Pair binding on a star with 6 arms in the repulsive Hubbard model, over a range of U

The seven sites have one orbital each, and the six bonds are 1–2, 1–3, 1–4, 1–5, 1–6 and 1–7. The Hamiltonian is H = −t Σ hᵢⱼ + U Σ nᵢ↑nᵢ↓, where hᵢⱼ = Σσ (c†ᵢσ cⱼσ + h.c.) hops along a bond. Here t = 1, so energies are in units of t.

E(N) is the lowest energy of this finite model with N electrons, and Δ = E(6) + E(4) − 2E(5) is negative when a pair binds. What is its sign throughout 4 ≤ U ≤ 12?

Lower bounds are rounded down, and intervals where Δ's sign is proved are rounded inwards. Percentages come from the printed intervals.

The one-electron levels are ±2.449 and 0 (five times), so five free electrons leave an open shell, with three in the five orbitals at 0. Values on a grid prove nothing in between, but each E is a minimum of functions linear in U, and so is concave. It therefore lies above the chord through any two lower bounds, between their points, and below the straight line ⟨H(U)⟩ of any one trial state, whose slope is that state's number of doubly occupied sites. The lower bounds below come from verified Cholesky factorizations (the numbers of multiplets are 441 for N = 4, 735 for N = 5 and 1225 for N = 6; 1.2 s in all), and the lines from the lowest state at each point, rounded upwards.

U | E(4) ≥ | line above E(4) | E(5) ≥ | line above E(5) | E(6) ≥ | line above E(6)
4 | −3.8446 | −4.4145 + 0.1425U | −3.6657 | −4.2988 + 0.1583U | −3.5120 | −4.1978 + 0.1715U
5 | −3.7182 | −4.2778 + 0.112U | −3.5270 | −4.1339 + 0.1215U | −3.3625 | −4.0127 + 0.1301U
6 | −3.6179 | −4.156 + 0.0897U | −3.4193 | −3.991 + 0.0953U | −3.2477 | −3.8546 + 0.1012U
7 | −3.5369 | −4.0489 + 0.0732U | −3.3340 | −3.8686 + 0.0764U | −3.1575 | −3.7209 + 0.0806U
8 | −3.4703 | −3.9552 + 0.0607U | −3.2649 | −3.7639 + 0.0624U | −3.0849 | −3.6078 + 0.0654U
10 | −3.3677 | −3.8012 + 0.0434U | −3.1605 | −3.5967 + 0.0437U | −2.9759 | −3.4292 + 0.0454U
12 | −3.2927 | −3.6814 + 0.0324U | −3.0857 | −3.4706 + 0.0321U | −2.8984 | −3.2961 + 0.0332U

The lines above the mean of E(4) and E(6) from U = 10 and 12 meet at U ≈ 10.901, at a height of −3.1312. The rival chord, under E(5), is at −3.1268 there and clears both ends too, so Δ < 0 on that whole interval. Between U = 5 and 4, the chord under E(5) minus the line −4.14525 + 0.12105U above the mean of E(4) and E(6) goes from 0.0130 to −0.00465, which gives Δ < 0 from 5 down to 4.264. The points were chosen one at a time, each near the middle of a long stretch that was still open. Using every interval's chords and the lines from its two ends, they decide this much:

point added | proved | share of the range left open
4 and 12 | Δ < 0 on (4, 4.14) and (11.77, 12) | 95%
8 | Δ < 0 on (4, 4.21), (7.68, 8.66) and (11.22, 12) | 75%
6 | Δ < 0 on (4, 4.36), (5.53, 6.72), (7.14, 8.66) and (11.22, 12) | 52%
10 | Δ < 0 on (4, 4.36), (5.53, 6.72) and (7.14, 12) | 20%
5 | Δ < 0 on (4, 6.72) and (7.14, 12) | 5.3%
7 | Δ < 0 on (4, 12) | 0%

Repulsion alone thus binds a pair here: at U = 6, two copies of the cluster gain at least 0.0266 (in units of t) by holding 4 and 6 electrons instead of 5 each.